A conformal image of the disc, of degree 7

The region is the image of |z| < 1 under f = z + z²/2 + z³/6 + z⁴/8 + z⁵/10 + z⁶/24 + z⁷/28. Bound the lowest eigenvalue λ of the continuum −∇² with a hard wall.

Bounds are rounded outwards (lower ones down, upper ones up). Gaps and percentages come from the printed bounds.

Here f′ = 1 + z + z²/2 + z³/2 + z⁴/2 + z⁵/4 + z⁶/4. As (1 − z)f′ = 1 − z²/2 − z⁵/4 − z⁷/4 has a positive real part, f is close-to-convex and so one-to-one (Kaplan). Pulled back to the disc, with z = r exp(iθ), the problem is −∇²ψ = λ|f′|²ψ. The area is π(1 + 1/2 + 1/12 + 1/16 + 1/20 + 1/96 + 1/112) ≤ 1.71518π, so with j = 2.4048255…, Faber–Krahn gives λ ≥ j²/1.71518 ≥ 3.371. The trial state 1 − r² gives λ ≤ 1/(1/6 + 1/24 + 1/240 + 1/480 + 1/840 + 1/5376 + 1/8064) ≤ 4.628. The torsion function solves −∇²w₁ = |f′|² term by term:

source | term of w₁ | ∫source×w₁/π
1 | (1 − r²)/4 | 91/512
r² | (1 − r⁴)/16 | 0.061857
r⁴/4 | (1 − r⁶)/144 | 0.007940
r⁶/4 | (1 − r⁸)/256 | 0.004851
r⁸/4 | (1 − r¹⁰)/400 | 0.003277
r¹⁰/16 | (1 − r¹²)/2304 | 0.000591
r¹²/16 | (1 − r¹⁴)/3136 | 0.000447
2r × cos θ | (r − r³)/4 × cos θ | 209/3584
r³ × cos θ | (r − r⁵)/24 × cos θ | 0.014957
r⁵/2 × cos θ | (r − r⁷)/96 × cos θ | 0.004568
r⁷/2 × cos θ | (r − r⁹)/160 × cos θ | 0.003085
r⁹/4 × cos θ | (r − r¹¹)/480 × cos θ | 0.001113
r¹¹/8 × cos θ | (r − r¹³)/1344 × cos θ | 0.000421
r² × cos 2θ | (r² − r⁴)/12 × cos 2θ | 0.006684
r⁴ × cos 2θ | (r² − r⁶)/32 × cos 2θ | 0.004119
r⁶/2 × cos 2θ | (r² − r⁸)/120 × cos 2θ | 0.001400
r⁸/4 × cos 2θ | (r² − r¹⁰)/384 × cos 2θ | 0.000507
r¹⁰/4 × cos 2θ | (r² − r¹²)/560 × cos 2θ | 0.000385
r³ × cos 3θ | (r³ − r⁵)/16 × cos 3θ | 3/1024
r⁵ × cos 3θ | (r³ − r⁷)/40 × cos 3θ | 0.001985
r⁷/4 × cos 3θ | (r³ − r⁹)/288 × cos 3θ | 0.000359
r⁹/4 × cos 3θ | (r³ − r¹¹)/448 × cos 3θ | 0.000272
r⁴ × cos 4θ | (r⁴ − r⁶)/20 × cos 4θ | 0.001243
r⁶/2 × cos 4θ | (r⁴ − r⁸)/96 × cos 4θ | 0.000447
r⁸/4 × cos 4θ | (r⁴ − r¹⁰)/336 × cos 4θ | 0.000169
r⁵/2 × cos 5θ | (r⁵ − r⁷)/48 × cos 5θ | 1/4608
r⁷/2 × cos 5θ | (r⁵ − r⁹)/112 × cos 5θ | 0.000164
r⁶/2 × cos 6θ | (r⁶ − r⁸)/56 × cos 6θ | 0.000080

The last column adds up to m₁ ≤ 0.36012. The disc with the same torsional rigidity πm₁ has a lower level (Kohler-Jobin), so λ ≥ j²/√(8m₁) ≥ 3.4072. Iterate −∇²wₙ₊₁ = |f′|²wₙ exactly, with mₙ = ∫|f′|²wₙ/π and m₀ = area/π. Then wₙ has the energy m₂ₙ₋₁/m₂ₙ, an upper bound, and the variance m₂ₙ₋₂/m₂ₙ − (m₂ₙ₋₁/m₂ₙ)². From below, Payne–Rayner's (∫ψ)² ≥ (4π/λ)∫ψ² gives λ²ⁿ⁺¹ ≥ 4/m₂ₙ, and Temple can use λ₂ ≥ 6.74, twice Faber–Krahn's bound (Krahn–Szegő).

n | m₂ₙ₋₁ | m₂ₙ | variance | Payne–Rayner | Temple | upper | Temple's gap/upper | time so far
1 | 0.3601150 | 0.1012856 | 4.293 | 3.4054 | 2.207 | 3.556 | 38% | 4 ms
2 | 0.02940519 | 0.008581137 | 0.061 | 3.4174 | 3.408 | 3.427 | 0.55% | 30 ms
3 | 0.002506535 | 0.0007322846 | 0.0021 | 3.4190 | 3.42226 | 3.42290 | 0.019% | 0.1 s

The best mixtures of the first two, three and four iterates put λ in [3.4146, 3.4234], [3.422728, 3.422753] and [3.422751, 3.422752]. Against the last upper bound, Faber–Krahn is 1.5% too low, and Kohler-Jobin 0.45%.